6 + 2 unequal charges on the sphere S² with the inverse-cube repulsion 1/r³

8 classical particles lie on the unit sphere in ℝ³: 6 of kind A with charge q = 1 and 2 of kind B with charge q = 2. A pair at chord distance r has the energy qq′ times 1/r³. Enclose the lowest total energy E₀.

Bounds are rounded outwards (lower ones down, upper ones up). Unless stated otherwise, gaps come from the printed bounds.

With t = x·y = 1 − r²/2, two unit charges have f(t) = 1/(2 − 2t)^(3/2). The zonal polynomials of S² are P₁ = t, P₂ = (3t² − 1)/2, P₃ = (5t³ − 3t)/2, P₄ = (35t⁴ − 30t² + 3)/8, … By the addition theorem, Σ_ij z_i z_j P_k(t_ij) ≥ 0 for any weights z.

First take z = q. Then any h = Σ c_k P_k ≤ f with c₁, c₂, … ≥ 0 gives E₀ ≥ [100c₀ − 14h(1)]/2, as Σq = 10 and Σq² = 14. That is the Delsarte–Yudin problem for M = 50/7 ≈ 7.143 equal particles. If their low multipoles vanished, a particle's partners would have Σ t^j = M⟨t^j⟩ − 1, with the uniform average ⟨t^j⟩, that is −1, 1.381, −1, 0.4286, … The best h of degree m touches f at the nodes t of their Gauss or Radau rule, with weights w, and proves 7 Σ w f. The table uses the unrounded t and w.
m | t (w) | f(t) | lower bound
1 | −0.163 (6.14) | 0.2820 | 12.12
2 | −1 (1.35), 2/27 (4.79) | 0.1250, 0.3968 | 14.48
3 | −0.790 (2.06), 0.153 (4.08) | 0.1477, 0.4539 | 15.103

A single h touches f at the same t for all pairs, whatever their charges. Instead give pairs of the kinds a and b their own h_ab = c_ab + Σ G_k[a, b] P_k ≤ f. If the matrices G_k are positive semidefinite, each multipole term T_k = ½ Σ_ij q_i q_j G_k[a_i, a_j] P_k(t_ij) is nonnegative, and E is a constant plus Σ_pairs qq′(f − h_ab) + Σ T_k. A certificate of degree 3, checked in interval arithmetic, is
h_AA = 0.63998 + 0.9707 P₁ + 0.6506 P₂ + 0.2386 P₃
h_AB = 0.55775 + 0.7407 P₁ + 0.4138 P₂ + 0.1161 P₃
h_BB = 0.48192 + 0.5652 P₁ + 0.2633 P₂ + 0.0565 P₃
The G_k pass an exact positivity test, with determinants 3.2×10⁻⁶, 7.3×10⁻⁵, 1.7×10⁻⁶. The constant is qq′c_ab for each pair, less ½q² Σ_k G_k[a, a] for each particle:
E₀ ≥ 15 × 0.63998 + 24 × 0.55775 + 4 × 0.48192 − 3 × 1.8599 − 4 × 0.885 = 15.79368.

Semidefinite programs give the best certificates. The middle columns are the dual optimum's nearest shell with at least 0.05 partners, as t (partners), and are uncertified.
degree | A around A | A around B | B around B | lower bound | seconds
1 | −0.082 (5) | −0.186 (6) | −0.299 (1) | 12.23 | 0.06
2 | 0.193 (3.35) | 0.04 (5.77) | −1 (1) | 14.81 | 0.07
3 | 0.334 (2.63) | 0.117 (4.84) | −0.168 (0.08) | 15.795 | 0.1
4 | 0.329 (2.8) | 0.122 (4.38) | −0.141 (0.5) | 15.797 | 0.1
7 | 0.329 (2.8) | 0.122 (4.38) | −0.141 (0.5) | 15.797 | 0.2
14 | 0.329 (2.8) | 0.122 (4.38) | −0.141 (0.5) | 15.797 | 0.5

The best of 800 numerical descents (point group C2v) has its nearest pairs in these ranges (up to four in a row).
pairs | t (partners) | energy of all such pairs
A around A | 0.41 to 0.32 (2.67), −0.25 (0.67), −0.71 (1.33), −0.8 (0.33) | 6.716
A around B | 0.2 (2), 0.06 (2), −0.83 (2) | 8.194
B around B | −0.22 (1) | 1.045
So 15.797 ≤ E₀ ≤ 15.955. Relative to the upper bound, the gap is 5.3% with a single h of degree 3, and with matrices 23% at degree 1, 7.2% at 2, 1.0% at 3, 0.99% at 4, 0.99% at 7 and 0.99% at 14.

From unrounded values, the last gap comes from f − h on AA pairs (59%), f − h on AB pairs (20%), T₂ (14%), T₄ (2%) and other terms, each no larger (5% in all). In the degree-14 certificate, the top eigenvectors of G₁, G₂, …, times the charges, weight a B 1.52, 1.27, 0.94 times as much as an A, against the charge ratio 2.